Six neutrons in the 0i13/2 shell with J = 0 and J = 2 pairing: bounds on the ground state

Six neutrons occupy one j = 13/2 orbit, a finite basis of 14 states, as in the simplest model of ¹⁸⁸Pb on a ¹⁸²Pb core. In MeV,
H = −n₀ − 0.25 n₂,
where n_J counts the pairs of angular momentum J = 0, 2, …, 12. Bound E, the lowest of the 151 levels with any total spin I.

Bounds are rounded outwards (lower ones down, upper ones up), and the certificate's collected terms down. Gaps and percentages come from the printed numbers.

⟨H⟩ depends only on the mean n_J ≥ 0, so minimizing it under any conditions that every state obeys bounds E from below. There are 6·5/2 = 15 pairs, so E ≥ 15·(−1) = −15. That minimum has n₀ = 15.

The square of the rank-k multipole operator (k = 1, …, 13) can't be negative. Recoupled into pairs, it is G_k = 6 + 2 Σ R_k(J) n_J ≥ 0, with R_k(J) = −14{13/2 13/2 J; 13/2 13/2 k} (a 6j symbol). With v particles unpaired (the seniority), the quasi-spin Casimir gives n₀ = (6 − v)(10 − v)/28. The levels divide into 1 with v = 0, 6 with v = 2, 48 with v = 4 and 96 with v = 6, so n₀ ≤ 15/7.

Of these 14 inequalities the minimum violates eight. Each step imposes the violated one that raises the bound most. Only the closest runners-up are named, and bounds come from the unrounded minima.
1. G₁₃ ≈ 6 − 2 n₀ − 1.3 n₂ − 0.4673 n₄ − 0.0885 n₆ − 0.008 n₈ − 0.0003 n₁₀ − 3×10⁻⁶ n₁₂ is −24 there. Imposing G₁₃ ≥ 0 gives E ≥ −3.000, at n₀ ≈ 3.00 and n₁₂ ≈ 12.00. In its place, n₀ ≤ 15/7 would give −5.358, G₃ (which was −24) would give −6.497 and G₅ (which was −24) would give −6.671.
2. Imposing n₀ ≤ 15/7 gives E ≥ −2.473, at n₀ = 15/7, n₂ ≈ 1.32 and n₁₂ ≈ 11.54. In its place, G₃ (which was −8.5) would give −2.981, G₉ (which was −0.27) would give −2.986 and G₇ (which was −2.7) would give −2.988.
3. G₃ = 6 − (48620 n₀ + 31603 n₂ + 2105 n₄ − 19994 n₆ − 16654 n₈ + 10725 n₁₀ + 17303 n₁₂)/24310 is −8.2 there. Imposing G₃ ≥ 0 gives E ≥ −2.466, at n₀ = 15/7, n₂ ≈ 1.29, n₈ ≈ 4.50 and n₁₀ ≈ 7.07. In its place, G₇ (which was −0.25) would give −2.473.
4. G₉ = 6 − (193154 n₀ − 96577 n₂ + 74727 n₄ − 68471 n₆ + 59179 n₈ + 38051 n₁₀ + 2171 n₁₂)/96577 is −2.54 there. Imposing G₉ ≥ 0 gives E ≥ −2.456, at n₀ = 15/7, n₂ ≈ 1.25, n₆ ≈ 0.544, n₈ ≈ 5.25 and n₁₂ ≈ 5.81. In its place, G₁ (which was −1.2) would give −2.465.
5. G₅ = 6 − (184756 n₀ + 39083 n₂ − 81415 n₄ − 2886 n₆ + 64614 n₈ − 60159 n₁₀ + 73931 n₁₂)/92378 is −7.12 there. Imposing G₅ ≥ 0 gives E ≥ −2.443, at n₀ = 15/7, n₂ = 6/5, n₆ ≈ 1.42, n₈ ≈ 3.39, n₁₀ = 432/95 and n₁₂ ≈ 2.30.
Now all 14 hold. For a certificate, subtract the conditions with rounded multipliers, collect terms, and give all 15 pairs the lowest coefficient:
H ≥ H − 0.199 G₁₃ − 0.573 (15/7 − n₀) − 0.00549 G₃ − 0.0106 G₉ − 0.00172 G₅
≥ −2.52872 + 0.00662 n₀ + 0.00596 n₂ + 0.10015 n₄ + 0.00553 n₆ + 0.00553 n₈ + 0.00553 n₁₀ + 0.00552 n₁₂
≥ −2.52872 + 15·0.00552 ≥ −2.446. The unrounded certificate, which isn't printed, proves the stronger −2.443.
Leaving out one group at a time, the linear program falls to −5.023 without the odd-rank G_k, and can spare seniority or the even-rank G_k.

Trial states in this sector bound E from above. The one of seniority 0, with n_J ≈ 2.14, 0.71, 1.29, 1.86, 2.43, 3.00, 3.57, gives E ≤ −2.321. The best vector in 151 determinants (8 ms), with n_J ≈ 2.13, 0.80, 1.08, 1.78, 2.59, 3.27, 3.35, gives E ≤ −2.3316. The best vector's excess of 0.1144 MeV over −2.446 comes from the certificate's terms (multiplier times value in the unrounded state), led by 0.09463·1.08 for n₄ (89%), 0.573·0.0113 for (15/7 − n₀) (6%), 0.199·0.0141 for G₁₃ (2%) and 0.0011·2.13 for n₀ (2%).

For O of the form a†a†a† (T1) or a†a†a (T2), the three-body terms of O†O + OO† ≥ 0 cancel, which leaves 34 matrix conditions on the n_J, of size ≤ 7. Step 5 violates 17, above all T2 at rank 7/2. That one implies −85 n₀ − 28 n₂ + 172 n₄ + 33 n₆ − 25 n₈ + 59 n₁₀ − 37 n₁₂ ≥ 0, where step 5 has −70, and this cut alone gives −2.380. With all 34, a minimum (uncertified) has n_J ≈ 2.13, 0.81, 1.05, 1.77, 2.62, 3.31, 3.32.
conditions | E ≥ | gap | time
sum rules | −15.000 | 646% | <1 ms
linear program | −2.443 | 5.7% | <1 ms
+ T1 | −2.421 | 4.6% | 20 ms
+ T2 | −2.3332 | 0.082% | 70 ms
Gaps to the upper bound are shares of the 1.9607 MeV of binding below −0.3709, the mean energy of all states. So −2.3332 ≤ E ≤ −2.3316 MeV, with the lower bound from the T2 row, whose own certificate isn't printed.

Adding ⟨H⟩ ≤ −2.33 and extremizing each n_J encloses its mean in the true lowest state.
J | linear program | + T1, T2
0 | 1.95 to 2.15 | 2.11 to 2.14
2 | 0.74 to 1.49 | 0.76 to 0.87
4 | 0.00 to 1.20 | 0.92 to 1.17
6 | 0.92 to 1.95 | 1.71 to 1.82
8 | 2.49 to 3.88 | 2.51 to 2.72
10 | 3.10 to 5.22 | 3.14 to 3.48
12 | 1.89 to 3.49 | 3.17 to 3.46
An average state has n₀ = 15/91, so the lowest one has at least 12.8 times as many J = 0 pairs.